# Superexchange as a rigorous lower bound: one C–C π bond and one unpaired electron of the radical C=CC(C)[NH]

The radical C₄H₈N (SMILES C=CC(C)[NH], with its heavy atoms numbered from the left). Bond lengths in Å: C1–C2 1.32. We keep 3 electrons in 3 atom-centred combinations of ROHF/6-31G orbitals of the doublet, and freeze the other 36. They are 1 = p(C1), 2 = p(C2), 3 = p(N). Only the Coulomb integrals (pp|qq) are kept, and the mean field of the others is included in h.

H = Σ h_pq E_pq + ½ Σ (pq|rs) (E_pq E_rs − δ_qr E_ps), where E_pq = a†_p↑ a_q↑ + a†_p↓ a_q↓. It is defined by these rounded integrals, in units of 10 millihartree, with h_pq = h_qp and (pq|rs) = (qp|rs) = (rs|pq). Any others are zero.
h11 = −87, h22 = −95, h33 = −89, h12 = −16, h13 = 1, h23 = −6
(11|11) = 60, (11|22) = 33, (11|33) = 18, (22|22) = 62, (22|33) = 25, (33|33) = 66

Proved bounds are rounded outwards, and the gaps between them come from the printed numbers. Means, estimates and other approximate numbers below are rounded one at a time, so a list of them can miss its exact total in the last digit, and one that shows as zero may just be small. The bounds and gains that are used to compare choices come from unrounded coefficients, so a proof with rounded ones can differ from them. Choices that are combined are tuned again together, so their gains do not simply add.

The aim is to bound the lowest energy E of 3 electrons from below, starting from the limit of weak hopping. Write n_p = E_pp, T_pq = E_pq + E_qp and S_p for the spin in orbital p, with numbers in place of subscripts, as in T12.

## Charges, spins and hops

H = D − 16 T12 + T13 − 6 T23,
where D depends only on the occupations. It is Σ h_pp n_p, plus (pp|pp) for each doubly occupied orbital, plus (pp|qq) n_p n_q for each p < q.

Writing the occupations of orbitals 1 to 3 in a row, D is lowest for 111, where it is −195. If the hops t T_pq between two singly occupied orbitals lead to occupations that are higher by Δ and Δ′, second-order perturbation theory lowers their singlet by J ≈ 2t²/Δ + 2t²/Δ′. That is Anderson's superexchange, which is an estimate and not a bound.

| hop | t | rise in D | estimated J |
| --- | --- | --- | --- |
| T12 | −16 | 28 (to 201), 28 (to 021) | 36.57 |
| T13 | 1 | 52 (to 210), 38 (to 012) | 0.09 |
| T23 | −6 | 46 (to 120), 32 (to 102) | 3.82 |

## A trial state

H is small enough to diagonalize numerically, so we use the ground state to choose the total spin and up to six ways to pair the spins. Start from a spin state Φ with the occupations 111, creating the electrons in the order of their orbitals. A bracket [pq] means that the spins of p and q are ↑↓ − ↓↑, and any other lone spin is up. Then mix in the hops, with amplitudes that are tuned between 0 and twice the estimate −t/Δ, and rounded:
Φ = 10[12] − [13]
X = 0.49 E12 + 0.49 E21 − 0.02 E13 − 0.03 E31 + 0.17 E23 + 0.2 E32
ψ = (1 + X + X²/2) Φ
Summing exactly over its determinants gives, for the main couplings and hops,
⟨S1·S2⟩ ≈ −0.51, ⟨S2·S3⟩ ≈ −0.05
⟨T12⟩ ≈ 1.81, ⟨T23⟩ ≈ 0.30
The hops contribute −30.705 to its energy and the rest of H −186.028, both rounded up, so E ≤ −216.73.

## Completing the square on each hop

When orbitals p and q hold two electrons, T_pq connects only their singlet |s⟩ to |20⟩ and |02⟩, each with the amplitude √2. For any α, α′ > 0 take the vectors x = α|20⟩ + √2 t|s⟩ and y = α′|02⟩ + √2 t|s⟩. The nonnegative operator xx†/α + yy†/α′ is then that part of t T_pq, plus α|20⟩⟨20| + α′|02⟩⟨02| + J|s⟩⟨s|. When they hold one or three electrons, T_pq has the eigenvalues ±1, so t T_pq + |t| ≥ 0. Altogether,
t T_pq ≥ −F(n_p, n_q) − J |s⟩⟨s|, with J = 2t²/α + 2t²/α′,
where F(2, 0) = α, F(0, 2) = α′, F = |t| when n_p + n_q is odd, and F = 0 otherwise. On singly occupied orbitals |s⟩⟨s| = ¼ − S_p·S_q.

A larger α gives a smaller J, but it is taken from the energy of the ionic occupations, which mustn't sink below the rest. So α can be about Δ, less |t| for each other hop that the transfer leaves with an odd number of electrons, plus the spin energy that the transfer destroys. Occupations with two transfers limit the sum of two α, and at a fixed sum, Σ t²/α is least with each α in proportion to |t|. These values were tuned numerically, and each J is rounded up. To allow for rounding, the tuning for a proof keeps 1.5 millihartree to spare on all the occupations but those of Φ.

| hop | Σ of the sizes of the other hops at its ends | α | α′ | J |
| --- | --- | --- | --- | --- |
| T12 | 7 | 44 | 44 | 23.28 |
| T13 | 22 | 53 | 39 | 0.09 |
| T23 | 17 | 52 | 38 | 3.28 |

Now H is at least D − Σ F plus spin terms. These are −J/4 for each hop whose orbitals are both singly occupied, and the Heisenberg model
23.28 S1·S2 + 0.09 S1·S3 + 3.28 S2·S3

## Bounding the spins

Each S_p·S_q lies between −¾ and ¼, which gives about −19.99. But a spin can't satisfy all its couplings at once, so split the model into clusters and bound each whole. Three spins with the couplings a, b and c have their lowest doublet at −(a + b + c)/4 − ½ √(a² + b² + c² − ab − bc − ca), because adding (a + b + c)/4 leaves an operator whose square is constant on doublets.

- 23.28 S1·S2 + 0.09 S1·S3 + 3.28 S2·S3 has a, b, c = 23.28, 0.09, 3.28, so the lowest doublet is near −17.55 and the state with all spins up near 6.66. It is at least −17.55.

With −J/4 for each hop between lone spins, summed and rounded down, the spin terms in 111 are at least −17.55 − 6.67 = −24.22.

## Checking the occupations

An empty or doubly occupied orbital has no spin, so it drops out of its clusters, and what is left of each is bounded in the same way, rounding down. What remains is a classical problem: to find the lowest total among the 7 ways to occupy the orbitals. The closest contenders are these.

| occupations | D − D(111) | Σ F | spin terms, at least | total |
| --- | --- | --- | --- | --- |
| 111 | 0 | 0 | −24.22 | −24.22 |
| 201 and one more with the same numbers | 28 | 51 | 0 | −23 |
| 102 | 32 | 55 | 0 | −23 |
| 012 | 38 | 61 | 0 | −23 |
| 120 | 46 | 69 | 0 | −23 |
| 210 | 52 | 75 | 0 | −23 |

Hence E ≥ −195 − 24.22 = −219.22.

The lower bound is at most 2.49 below the upper bound. Evaluating each nonnegative part in ψ shows where that slack lies.

| part | slack |
| --- | --- |
| the squares for T12 | 0.20 |
| the squares for T13 | 0.59 |
| the squares for T23 | 1.31 |
| the bounds on the spin terms | 0.01 |
| occupations whose total isn't the lowest | 0.38 |

## Result

So −219.22 ≤ E ≤ −216.73 is proved for this Hamiltonian. The window is 2.49 wide (about 25 millihartree). Diagonalizing in floating point gives E ≈ −216.74, which isn't part of the proof.

# The same method for the π electrons of the radical [CH2]C(=N)C=C with its C2–N bond stretched to 1.75 Å

The radical C₄H₆N (SMILES [CH2]C(=N)C=C, with its heavy atoms numbered from the left), with its C2–N bond stretched from 1.31 to 1.75 Å. Bond lengths in Å: C1–C2 1.40; C4–C5 1.32. We keep 5 electrons in 5 atom-centred combinations of ROHF/6-31G orbitals of the doublet, and freeze the other 32. They are 1 = p(C1), 2 = p(C2), 3 = p(N), 4 = p(C4), 5 = p(C5). Only the Coulomb integrals (pp|qq) are kept, and the mean field of the others is included in h.

H = Σ h_pq E_pq + ½ Σ (pq|rs) (E_pq E_rs − δ_qr E_ps), where E_pq = a†_p↑ a_q↑ + a†_p↓ a_q↓. It is defined by these rounded integrals, in units of 10 millihartree, with h_pq = h_qp and (pq|rs) = (qp|rs) = (rs|pq). Any others are zero.
h11 = −124, h22 = −150, h33 = −131, h44 = −140, h55 = −120, h12 = −14, h13 = 1, h14 = 1, h15 = 1, h23 = −7, h24 = −12, h25 = 1, h34 = 1, h35 = −1, h45 = −15
(11|11) = 60, (11|22) = 32, (11|33) = 18, (11|44) = 20, (11|55) = 14, (22|22) = 63, (22|33) = 28, (22|44) = 31, (22|55) = 20, (33|33) = 69, (33|44) = 18, (33|55) = 17, (44|44) = 63, (44|55) = 33, (55|55) = 61

The aim is to bound the lowest energy E of 5 electrons from below, starting from the limit of weak hopping.

## Charges, spins and hops

H = D − 14 T12 + T13 + T14 + T15 − 7 T23 − 12 T24 + T25 + T34 − T35 − 15 T45,
where D depends only on the occupations. It is Σ h_pp n_p, plus (pp|pp) for each doubly occupied orbital, plus (pp|qq) n_p n_q for each p < q.

Writing the occupations of orbitals 1 to 5 in a row, D is lowest for 11111, where it is −434.

| hop | t | rise in D | estimated J |
| --- | --- | --- | --- |
| T12 | −14 | 27 (to 20111), 32 (to 02111) | 26.77 |
| T13 | 1 | 52 (to 21011), 41 (to 01211) | 0.09 |
| T14 | 1 | 38 (to 21101), 45 (to 01121) | 0.10 |
| T15 | 1 | 42 (to 21110), 51 (to 01112) | 0.09 |
| T23 | −7 | 46 (to 12011), 30 (to 10211) | 5.40 |
| T24 | −12 | 31 (to 12101), 33 (to 10121) | 18.02 |
| T25 | 1 | 40 (to 12110), 44 (to 10112) | 0.10 |
| T34 | 1 | 39 (to 11201), 57 (to 11021) | 0.09 |
| T35 | −1 | 38 (to 11210), 58 (to 11012) | 0.09 |
| T45 | −15 | 28 (to 11120), 30 (to 11102) | 31.07 |

## A trial state

H is small enough to diagonalize numerically, so we use the ground state to choose the total spin and up to six ways to pair the spins. Start from a spin state Φ with the occupations 11111, creating the electrons in the order of their orbitals. A bracket [pq] means that the spins of p and q are ↑↓ − ↓↑, and any other lone spin is up. Then mix in the hops, with amplitudes that are tuned between 0 and twice the estimate −t/Δ, and rounded:
Φ = 10[12][45] − 2[14][25] − [13][45]
X = 0.37 E12 + 0.34 E21 − 0.04 E13 − 0.05 E14 − 0.05 E15 − 0.04 E51 + 0.14 E23 + 0.16 E32 + 0.28 E24 + 0.26 E42 − 0.05 E52 − 0.03 E43 + 0.01 E35 + 0.01 E53 + 0.39 E45 + 0.35 E54
ψ = (1 + X + X²/2) Φ
Summing exactly over its determinants gives, for the main couplings and hops,
⟨S1·S2⟩ ≈ −0.53, ⟨S2·S3⟩ ≈ −0.07, ⟨S2·S4⟩ ≈ −0.11, ⟨S4·S5⟩ ≈ −0.54
⟨T12⟩ ≈ 1.47, ⟨T23⟩ ≈ 0.27, ⟨T24⟩ ≈ 0.55, ⟨T45⟩ ≈ 1.53
The hops contribute −52.4026 to its energy and the rest of H −420.1079, both rounded up, so E ≤ −472.51.

## Completing the square on each hop

These values were tuned numerically, and each J is rounded up.

| hop | Σ of the sizes of the other hops at its ends | α | α′ | J |
| --- | --- | --- | --- | --- |
| T12 | 23 | 36 | 38 | 21.21 |
| T13 | 25 | 31 | 21 | 0.16 |
| T14 | 44 | 16 | 20 | 0.23 |
| T15 | 33 | 2.8 | 2.8 | 1.43 |
| T23 | 30 | 38 | 26 | 6.35 |
| T24 | 39 | 24 | 22 | 25.1 |
| T25 | 50 | 17 | 17 | 0.24 |
| T34 | 37 | 25 | 32 | 0.15 |
| T35 | 26 | 3.5 | 5.1 | 0.97 |
| T45 | 17 | 36 | 39 | 24.04 |

Now H is at least D − Σ F plus spin terms. These are −J/4 for each hop whose orbitals are both singly occupied, and the Heisenberg model
21.21 S1·S2 + 0.16 S1·S3 + 0.23 S1·S4 + 1.43 S1·S5 + 6.35 S2·S3 + 25.1 S2·S4 + 0.24 S2·S5 + 0.15 S3·S4 + 0.97 S3·S5 + 24.04 S4·S5

## Bounding the spins

Each S_p·S_q lies between −¾ and ¼, which gives about −59.91. But a spin can't satisfy all its couplings at once, so split the model into clusters and bound each whole. The formula for three spins also gives the lowest singlet of four spins, with a, b, c = J12 + J34, J13 + J24, J14 + J23 in terms of their couplings. Every level of four spins that isn't a singlet appears among the four states with one spin down.

The α were tuned for the clusters 1234 and 2345, which came from an earlier search like the one below, but with the estimated J. Now search again with the tuned J, among the five connected sets of four spins.

| cluster of spins | its couplings, bounded separately | their mean in ψ | their lowest eigenvalue |
| --- | --- | --- | --- |
| 1234 | −39.90 | −14.26 | −23.95 |
| 1235 | −22.77 | −11.81 | −17.18 |
| 1245 | −54.19 | −26.89 | −37.54 |
| 1345 | −20.24 | −13.03 | −18.15 |
| 2345 | −42.64 | −15.91 | −28.26 |

The cluster 1245 gains the most. The table has at most the nine best, and only those are tried below. Clusters that overlap must share the couplings that they have in common, and the best shares are found numerically.
A further cluster would now gain: 1234, 4.34; 1235, 2.92; 1345, 0.94; 2345, 1.13. Add 1234.
A further cluster would now gain: 1235, 0.27; 1345, 0.84; 2345, 0.91. That is too little, so stop there.

- −1.6 S1·S2 − 5.8 S1·S4 + 1.43 S1·S5 + 9.8 S2·S4 + 0.24 S2·S5 + 24.04 S4·S5 has a, b, c = 22.44, −5.56, 11.23, so the lowest singlet is near −19.23, the lowest state with one spin down near −19.22 and the state with all spins up near 7.03. It is at least −19.24.
- 22.81 S1·S2 + 0.16 S1·S3 + 6.03 S1·S4 + 6.35 S2·S3 + 15.3 S2·S4 + 0.15 S3·S4 has a, b, c = 22.96, 15.46, 12.38, so the lowest singlet is near −17.41, the lowest state with one spin down near −19.00 and the state with all spins up near 12.70. It is at least −19.
- 0.97 S3·S5 ≥ −0.73

These add up to −38.97, and the lowest eigenvalue of their sum is about −37.98 (computed). With −J/4 for each hop between lone spins, summed and rounded down, the spin terms in 11111 are at least −38.97 − 19.97 = −58.94.

## Checking the occupations

What remains is a classical problem: to find the lowest total among the 51 ways to occupy the orbitals. The closest contenders are these.

| occupations | D − D(11111) | Σ F | spin terms, at least | total |
| --- | --- | --- | --- | --- |
| 11111 | 0 | 0 | −58.94 | −58.94 |
| 20111 | 27 | 59 | −25.17 | −57.17 |
| 10220 | 48 | 104.5 | 0 | −56.5 |
| 20120 | 50 | 106.8 | 0 | −56.8 |
| 02102 | 57 | 113.8 | 0 | −56.8 |
| 20102 | 62 | 118 | 0 | −56 |
| 02120 | 65 | 121 | 0 | −56 |
| 12002 | 66 | 123.1 | 0 | −57.1 |
| 02201 | 70 | 126 | 0 | −56 |
| 20021 | 83 | 139 | 0 | −56 |

The other 41 have totals of at least −56. Hence E ≥ −434 − 58.94 = −492.94.

The lower bound is at most 20.43 below the upper bound.

| part | slack |
| --- | --- |
| the squares for T12 | 2.37 |
| the squares for T23 | 1.77 |
| the squares for T24 | 4.93 |
| the squares for T45 | 2.75 |
| the squares for the weaker hops | 3.65 |
| the bounds on the spin terms | 1.59 |
| occupations whose total isn't the lowest | 3.37 |

## Letting α depend on the other orbitals

A transfer can cost much less once other electrons have moved, and a single α has to respect the cheapest case. Keep to six hops between lone spins, taking the strongest first. The least rise in D for each of these, first from 11111 and then from any occupations with one electron at each of its ends, is: T12, 27 and 22; T13, 41 and 34; T14, 38 and 18; T23, 30 and 19; T24, 31 and 6; T45, 28 and 18.

The other orbitals' occupations commute with T_pq, so its squares may depend on them. When they differ from those in 11111, use other values β and β′ in place of α and α′. The singlet then costs 2t²/β + 2t²/β′, and any excess over J, rounded up, becomes F(1, 1).

With everything optimized again and nothing rounded, and the shares fitted to all the occupations and not just to 11111, the bound would be about −491.97 without any β. From there, using β for one hop would gain (computed, not proved): T12, 2.05; T13, 0.00; T14, 0.01; T23, 0.76; T24, 5.78; T45, 2.41. Doing it for all of these would gain 5.80. A hop can help with others though not alone, so start from all of them, and leave out each in turn, smallest gain first, if nine tenths of that total remains. Do it for T24.

| hop | α | α′ | J | β, β′ and F(1, 1) |
| --- | --- | --- | --- | --- |
| T12 | 32 | 37 | 22.85 | none |
| T13 | 17 | 6.3 | 0.44 | none |
| T14 | 14 | 18 | 0.26 | none |
| T15 | 7.9 | 5.8 | 0.6 | none |
| T23 | 36 | 26 | 6.5 | none |
| T24 | 42 | 44 | 13.41 | 14, 12, 31.17 |
| T25 | 12 | 10 | 0.37 | none |
| T34 | 27 | 31 | 0.14 | none |
| T35 | 5.6 | 9.1 | 0.58 | none |
| T45 | 38 | 40 | 23.1 | none |

The clusters become
- −0.4 S1·S2 − 5.5 S1·S4 + 0.6 S1·S5 + 3.4 S2·S4 + 0.37 S2·S5 + 23.1 S4·S5 has a, b, c = 22.7, −5.13, 4, so the lowest singlet is near −17.68, the lowest state with one spin down near −17.67 and the state with all spins up near 5.39. It is at least −17.68.
- 23.25 S1·S2 + 0.44 S1·S3 + 5.76 S1·S4 + 6.5 S2·S3 + 10.01 S2·S4 + 0.14 S3·S4 has a, b, c = 23.39, 10.45, 12.26, so the lowest singlet is near −17.59, the lowest state with one spin down near −18.13 and the state with all spins up near 11.53. It is at least −18.13.
- 0.58 S3·S5 ≥ −0.44

With −J/4 for each hop between lone spins, summed and rounded down, the spin terms in 11111 are at least −36.25 − 17.07 = −53.32.

| occupations | D − D(11111) | Σ F | spin terms, at least | total |
| --- | --- | --- | --- | --- |
| 11111 | 0 | 0 | −53.32 | −53.32 |
| 20111 | 27 | 55 | −23.84 | −51.84 |
| 11120 | 28 | 55 | −25.33 | −52.33 |
| 10211 | 30 | 56 | −27.91 | −53.91 |
| 11102 | 30 | 57 | −25.33 | −52.33 |
| 12101 | 31 | 81 | −1.63 | −51.63 |
| 02111 | 32 | 60 | −23.84 | −51.84 |
| 11210 | 38 | 62.77 | −30.04 | −54.81 |
| 01211 | 41 | 62.47 | −34.14 | −55.61 |
| 21011 | 52 | 73.17 | −34.14 | −55.31 |

The other 41 have totals of at least −51.63. Hence E ≥ −434 − 55.61 = −489.61.

The lower bound is at most 17.10 below the upper bound.

| part | slack |
| --- | --- |
| the squares for T12 | 3.06 |
| the squares for T23 | 1.80 |
| the squares for T24 | 2.34 |
| the squares for T45 | 2.39 |
| the squares for the weaker hops | 3.16 |
| the bounds on the spin terms | 0.75 |
| occupations whose total isn't the lowest | 3.61 |
| rounding of the total and of the rows above | −0.01 |

## Result

So −489.61 ≤ E ≤ −472.51 is proved for this Hamiltonian. The window is 17.10 wide (about 171 millihartree). Diagonalizing in floating point gives E ≈ −474.72, which isn't part of the proof.

# The same method for the π electrons of the radical [CH2]C(=N)C=C with its C2–N bond stretched to 2.95 Å

The radical C₄H₆N (SMILES [CH2]C(=N)C=C, with its heavy atoms numbered from the left), with its C2–N bond stretched from 1.31 to 2.95 Å. Bond lengths in Å: C1–C2 1.40; C4–C5 1.33. We keep 5 electrons in 5 atom-centred combinations of ROHF/6-31G orbitals of the doublet, and freeze the other 32. They are 1 = p(C1), 2 = p(C2), 3 = p(N), 4 = p(C4), 5 = p(C5). Only the Coulomb integrals (pp|qq) are kept, and the mean field of the others is included in h.

H = Σ h_pq E_pq + ½ Σ (pq|rs) (E_pq E_rs − δ_qr E_ps), where E_pq = a†_p↑ a_q↑ + a†_p↓ a_q↓. It is defined by these rounded integrals, in units of 10 millihartree, with h_pq = h_qp and (pq|rs) = (qp|rs) = (rs|pq). Any others are zero.
h11 = −120, h22 = −140, h33 = −107, h44 = −137, h55 = −117, h12 = −13, h15 = 1, h23 = −1, h24 = −12, h25 = 1, h45 = −15
(11|11) = 60, (11|22) = 32, (11|33) = 13, (11|44) = 20, (11|55) = 14, (22|22) = 63, (22|33) = 17, (22|44) = 31, (22|55) = 20, (33|33) = 69, (33|44) = 13, (33|55) = 13, (44|44) = 63, (44|55) = 33, (55|55) = 61

The aim is to bound the lowest energy E of 5 electrons from below, starting from the limit of weak hopping.

## Charges, spins and hops

H = D − 13 T12 + T15 − T23 − 12 T24 + T25 − 15 T45,
where D depends only on the occupations. It is Σ h_pp n_p, plus (pp|pp) for each doubly occupied orbital, plus (pp|qq) n_p n_q for each p < q.

Writing the occupations of orbitals 1 to 5 in a row, D is lowest for 11111, where it is −415.

| hop | t | rise in D | estimated J |
| --- | --- | --- | --- |
| T12 | −13 | 27 (to 20111), 32 (to 02111) | 23.08 |
| T15 | 1 | 42 (to 21110), 51 (to 01112) | 0.09 |
| T23 | −1 | 57 (to 12011), 41 (to 10211) | 0.08 |
| T24 | −12 | 32 (to 12101), 32 (to 10121) | 18.00 |
| T25 | 1 | 40 (to 12110), 44 (to 10112) | 0.10 |
| T45 | −15 | 27 (to 11120), 31 (to 11102) | 31.18 |

## A trial state

H is small enough to diagonalize numerically, so we use the ground state to choose the total spin and up to six ways to pair the spins. Start from a spin state Φ with the occupations 11111, creating the electrons in the order of their orbitals. A bracket [pq] means that the spins of p and q are ↑↓ − ↓↑, and any other lone spin is up. Then mix in the hops, with amplitudes that are tuned between 0 and twice the estimate −t/Δ, and rounded:
Φ = 5[12][45] − [14][25]
X = 0.36 E12 + 0.32 E21 − 0.05 E15 − 0.04 E51 + 0.02 E23 + 0.02 E32 + 0.28 E24 + 0.29 E42 − 0.05 E52 + 0.4 E45 + 0.35 E54
ψ = (1 + X + X²/2) Φ
Summing exactly over its determinants gives, for the main couplings and hops,
⟨S1·S2⟩ ≈ −0.55, ⟨S2·S4⟩ ≈ −0.11, ⟨S4·S5⟩ ≈ −0.53
⟨T12⟩ ≈ 1.47, ⟨T24⟩ ≈ 0.56, ⟨T45⟩ ≈ 1.55
The hops contribute −49.457 to its energy and the rest of H −401.634, both rounded up, so E ≤ −451.09.

## Completing the square on each hop

These values were tuned numerically, and each J is rounded up.

| hop | Σ of the sizes of the other hops at its ends | α | α′ | J |
| --- | --- | --- | --- | --- |
| T12 | 15 | 33 | 36 | 19.64 |
| T15 | 29 | 2 | 2.2 | 1.91 |
| T23 | 26 | 45 | 30 | 0.12 |
| T24 | 30 | 26 | 24 | 23.08 |
| T25 | 42 | 38 | 36 | 0.11 |
| T45 | 14 | 38 | 42 | 22.56 |

Now H is at least D − Σ F plus spin terms. These are −J/4 for each hop whose orbitals are both singly occupied, and the Heisenberg model
19.64 S1·S2 + 1.91 S1·S5 + 0.12 S2·S3 + 23.08 S2·S4 + 0.11 S2·S5 + 22.56 S4·S5

## Bounding the spins

Each S_p·S_q lies between −¾ and ¼, which gives about −50.57. But a spin can't satisfy all its couplings at once, so split the model into clusters and bound each whole.

The α were tuned for the cluster 1245, which came from an earlier search like the one below, but with the estimated J. Now search again with the tuned J, among the four connected sets of four spins.

| cluster of spins | its couplings, bounded separately | their mean in ψ | their lowest eigenvalue |
| --- | --- | --- | --- |
| 1234 | −32.13 | −13.23 | −21.47 |
| 1235 | −16.34 | −11.01 | −14.77 |
| 1245 | −50.48 | −25.44 | −35.15 |
| 2345 | −34.40 | −14.42 | −22.85 |

The cluster 1245 gains the most. The table has at most the nine best, and only those are tried below.
A further cluster would now gain: 1234, 0.08; 1235, 0.05; 2345, 0.01. That is too little, so stop there.

- 19.64 S1·S2 + 1.91 S1·S5 + 23.08 S2·S4 + 0.11 S2·S5 + 22.56 S4·S5 has a, b, c = 42.2, 0.11, 24.99, so the lowest singlet is near −35.15, the lowest state with one spin down near −21.28 and the state with all spins up near 16.83. It is at least −35.16.
- 0.12 S2·S3 ≥ −0.09

These add up to −35.25, and the lowest eigenvalue of their sum is about −35.15 (computed). With −J/4 for each hop between lone spins, summed and rounded down, the spin terms in 11111 are at least −35.25 − 16.86 = −52.11.

## Checking the occupations

What remains is a classical problem: to find the lowest total among the 51 ways to occupy the orbitals. The closest contenders are these.

| occupations | D − D(11111) | Σ F | spin terms, at least | total |
| --- | --- | --- | --- | --- |
| 11111 | 0 | 0 | −52.11 | −52.11 |
| 20120 | 49 | 98 | 0 | −49 |
| 10220 | 57 | 106 | 0 | −49 |
| 02102 | 58 | 107.2 | 0 | −49.2 |
| 20102 | 63 | 112 | 0 | −49 |
| 02120 | 64 | 113 | 0 | −49 |
| 12002 | 77 | 127 | 0 | −50 |

The other 44 have totals of at least −44.76. Hence E ≥ −415 − 52.11 = −467.11.

The lower bound is at most 16.02 below the upper bound.

| part | slack |
| --- | --- |
| the squares for T12 | 2.36 |
| the squares for T24 | 4.45 |
| the squares for T45 | 1.98 |
| the squares for the weaker hops | 2.72 |
| the bounds on the spin terms | 0.47 |
| occupations whose total isn't the lowest | 4.04 |

## Letting α depend on the other orbitals

The least rise in D for each of the main hops between lone spins, first from 11111 and then from any occupations with one electron at each of its ends, is: T12, 27 and 20; T15, 42 and 17; T23, 41 and 29; T24, 32 and 7; T25, 40 and 20; T45, 27 and 16.

The other orbitals' occupations commute with T_pq, so its squares may depend on them. When they differ from those in 11111, use other values β and β′ in place of α and α′.

With everything optimized again and nothing rounded, the bound would be about −466.07 without any β. From there, using β for one hop would gain (computed, not proved): T12, 3.07; T15, 1.27; T23, 0.02; T24, 6.54; T25, 0.00; T45, 3.11. Doing it for all of these would gain 6.57. A hop can help with others though not alone, so start from all of them, and leave out each in turn, smallest gain first, if nine tenths of that total remains. Do it for T24.

| hop | α | α′ | J | β, β′ and F(1, 1) |
| --- | --- | --- | --- | --- |
| T12 | 34 | 39 | 18.61 | none |
| T15 | 7.1 | 7.8 | 0.54 | none |
| T23 | 53 | 36 | 0.1 | none |
| T24 | 45 | 45 | 12.8 | 11, 11, 39.57 |
| T25 | 28 | 28 | 0.15 | none |
| T45 | 39 | 43 | 22.01 | none |

The clusters become
- 18.61 S1·S2 + 0.54 S1·S5 + 12.8 S2·S4 + 0.15 S2·S5 + 22.01 S4·S5 has a, b, c = 40.62, 0.15, 13.34, so the lowest singlet is near −31.40, the lowest state with one spin down near −15.47 and the state with all spins up near 13.53. It is at least −31.41.
- 0.1 S2·S3 ≥ −0.08

With −J/4 for each hop between lone spins, summed and rounded down, the spin terms in 11111 are at least −31.49 − 13.56 = −45.05.

| occupations | D − D(11111) | Σ F | spin terms, at least | total |
| --- | --- | --- | --- | --- |
| 11111 | 0 | 0 | −45.05 | −45.05 |
| 20111 | 27 | 49 | −22.02 | −44.02 |
| 11120 | 27 | 53 | −18.72 | −44.72 |
| 11102 | 31 | 57 | −18.72 | −44.72 |
| 02111 | 32 | 54 | −22.02 | −44.02 |
| 12101 and one more with the same numbers | 32 | 75 | −0.55 | −43.55 |
| 21110 | 42 | 75.67 | −12.91 | −46.58 |
| 12011 | 57 | 79 | −22.16 | −44.16 |
| 02102 | 58 | 101.8 | 0 | −43.8 |
| 12002 | 77 | 121 | 0 | −44 |

The other 40 have totals of at least −43.16. Hence E ≥ −415 − 46.58 = −461.58.

The lower bound is at most 10.49 below the upper bound.

| part | slack |
| --- | --- |
| the squares for T12 | 1.94 |
| the squares for T24 | 2.05 |
| the squares for T45 | 1.79 |
| the squares for the weaker hops | 2.13 |
| the bounds on the spin terms | 0.08 |
| occupations whose total isn't the lowest | 2.49 |
| rounding of the total and of the rows above | 0.01 |

## Result

So −461.58 ≤ E ≤ −451.09 is proved for this Hamiltonian. The window is 10.49 wide (about 105 millihartree). Diagonalizing in floating point gives E ≈ −452.93, which isn't part of the proof.